Pairing of 22 active neutrons in orbits of a spherical Nilsson potential: quasi-spin bounds

Above a frozen core, the model keeps four levels (0i11/2, 0j15/2, 2d5/2, 1g7/2) at ε = 0, 0.3, 1.8, 2.8 MeV, with room for 6, 8, 3, 4 time-reversed pairs. Of the 22 neutrons, one in 2d5/2 and one in 1g7/2 stay unpaired (seniority 2), and their fixed energy 4.6 is left out. With p_j pairs in level j, and S₊ = Σ S_j₊ creating a pair in any state,
H = 0.6 p₂ + 3.6 p₃ + 5.6 p₄ − G S₊S₋, G = 0.8 MeV.
Bound the lowest energy E in this sector.

Bounds are rounded outwards (lower ones down, upper ones up), and the terms that go into them to the safe side. Gaps come from the printed numbers, unless stated otherwise.

Blocking leaves Ω = 6, 8, 2, 3 places for 10 pairs. The levels are quasi-spins 3, 4, 1, 3/2, with S_j₊S_j₋ = p_j(Ω_j − p_j + 1). The Fermi sea p = (6, 4, 0, 0) gives E ≤ 2.4 − 0.8·(6·1 + 4·5) = −18.4. The total quasi-spin is ≤ 19/2, so its Casimir gives S₊S₋ ≤ 10·10 = 100 and E ≥ 2.4 − 0.8·100 = −77.6. The state φ that attains 100 fills each level to 10/19, and has energy (10/19)·28.8 − 80 ≤ −64.8.

Cauchy–Schwarz. With weights w = 0.31, 0.4, 0.13, 0.16 of sum 1, S₊S₋ ≤ Σ S_j₊S_j₋/w_j, so H ≥ Σ f_j(p_j) with convex f_j:
f₁ = −(0.8/0.31) p(7 − p), increments −15.5, −10.3, −5.2, 0, 5.2, 10.3
f₂ = 0.6 p − (0.8/0.4) p(9 − p), increments −15.4, −11.4, −7.4, −3.4, 0.6, 4.6, 8.6, 12.6
f₃ = 3.6 p − (0.8/0.13) p(3 − p), increments −8.7, 3.6
f₄ = 5.6 p − (0.8/0.16) p(4 − p), increments −9.4, 0.6, 10.6
The 10 smallest increments end at 0 (next: 0.6) and give p = (4, 4, 1, 1), so E ≥ −30.97 − 37.6 − 8.71 − 9.4 ≥ −86.7.

Pair vibrations (RPA). Close the lowest two levels, with 14 pairs and energy 4.8. Let b = S_j₋/√Ω_j above and S_j₊/√Ω_j below. Then b†b is at most the number of excitations and [b, b†] ≤ 1, so Bogoliubov's sum of squares for true bosons, if stable, still bounds H from below. Give the bosons the coupling 0.075, and bound the other 0.725 of G by the Casimir. The modes solve
6/z + 8/(z − 0.6) + 2/(3.6 − z) + 3/(5.6 − z) = 1/0.075.
At z = 1.62 the left side is at most 3.704 + 7.844 + 1.011 + 0.754 < 1/0.075, so this chemical potential is stable, and the roots below that are ≤ 0.19 and 1.62. Their shifts from the closed levels give the zero-point energy, and the four missing pairs count at the chemical potential, so E ≥ 4.8 − 4·1.62 − (0.19 − 0) − (1.62 − 0.6) − 0.725·100 ≥ −75.4.

Barta. No off-diagonal element of H is positive, so E is at least the least local energy Hψ/ψ of any ψ > 0. With the amplitude Π x_j^p_j on each placement of the 10 pairs, Hψ/ψ = Σ 2ε_j p_j − G[10 + (Σ p_j/x_j)(Σ (Ω_j − p_j) x_j)]. For x = 1, 0.961, 0.779, 0.701, the five lowest of the 79 fillings p and the highest are
(6, 2, 2, 0): 8.4 − 0.8·(10 + 10.64856·7.869) ≥ −66.635
(0, 5, 2, 3): 27 − 0.8·(10 + 12.04991·8.883) ≥ −66.632
(5, 3, 2, 0): 9 − 0.8·(10 + 10.68915·7.908) ≥ −66.624
(4, 4, 2, 0): 9.6 − 0.8·(10 + 10.7298·7.947) ≥ −66.616
(6, 4, 0, 0): 2.4 − 0.8·(10 + 10.16234·7.505) ≥ −66.615
(6, 1, 0, 3): 17.4 − 0.8·(10 + 11.3202·8.285) ≥ −65.631
So E ≥ −66.635.

Two-level pieces. Write H as a sum of three pieces, each with one step of the spectrum and a share of G, so that E is at least the sum of their minima. With q pairs above level k, a piece is tridiagonal in q, for two quasi-spins that Perron–Frobenius makes maximal.
k | piece | quasi-spins | q | lowest ≥
1 | 0.6 q − 0.096 S₊S₋ | 3, 13/2 | 4 to 10 | −5.706
2 | 3 q − 0.456 S₊S₋ | 7, 5/2 | 0 to 5 | −38.714
3 | 2 q − 0.248 S₊S₋ | 8, 3/2 | 0 to 3 | −22.202
Piece 1 has diagonal (−2.016, −2.28, −2.16, −1.656, −0.768, 0.504, 2.16) and off-diagonal −0.096·(√270, √480, √588, 24, √450, √240). Shifted by 5.706, its pivots are 3.69, 2.75, 1.94, 1.25, 0.706, 0.335, 1.3 > 0.
Piece 2 has diagonal (−22.8, −23.904, −23.184, −20.64, −16.272, −10.08) and off-diagonal −0.456·(√250, √432, √504, √448, √270). Shifted by 38.714, its pivots are 15.9, 11.5, 7.75, 4.55, 1.96, 0.0040 > 0.
Piece 3 has diagonal (−17.36, −16.6, −14.848, −12.104) and off-diagonal −0.248·(√210, √288, √216). Shifted by 22.202, its pivots are 4.84, 2.93, 1.32, 0.018 > 0.
Summing all three, E ≥ −66.622.

The projected BCS state (S₁₊ + 0.96 S₂₊ + 0.79 S₃₊ + 0.69 S₄₊)¹⁰|blocked⟩/10! has a squared norm of about 14810, the t¹⁰ coefficient of (1 + t)⁶ (1 + 0.9216 t)⁸ (1 + 0.6241 t)² (1 + 0.4761 t)³. It has ⟨p⟩ ≈ 3.47, 4.46, 0.910, 1.16 and, from unrounded values, Σ 2ε_j⟨p_j⟩ ≤ 12.43 and ⟨S₊S₋⟩ ≥ 98.3039, so E ≤ 12.43 − 0.8·98.3039 ≤ −66.213. Barta's least and greatest local energies Hψ/ψ for a converged ψ > 0 (79 components, 10 ms) give −66.214 ≤ E ≤ −66.213, with ⟨p⟩ ≈ 3.47, 4.46, 0.906, 1.16. That upper bound is a gain of 47.813 MeV on the sea, which this projected state matches to these digits.

The column G = 0.8 gives the gap from each lower bound above to −66.213, as a share of that gain. The other two use their own gains, and retuned, unrounded bounds.
method | G = 0.2 | G = 0.8 | G = 3.2 | time
Casimir | 112% | 24% | 5.5% | <1 ms
Cauchy–Schwarz | 50% | 43% | 36% | 40 ms
bosons | 80% | 19% | 4.5% | 70 ms
Barta | 10% | 0.88% | 0.049% | 40 ms
two-level pieces | 16% | 0.86% | 0.046% | 30 ms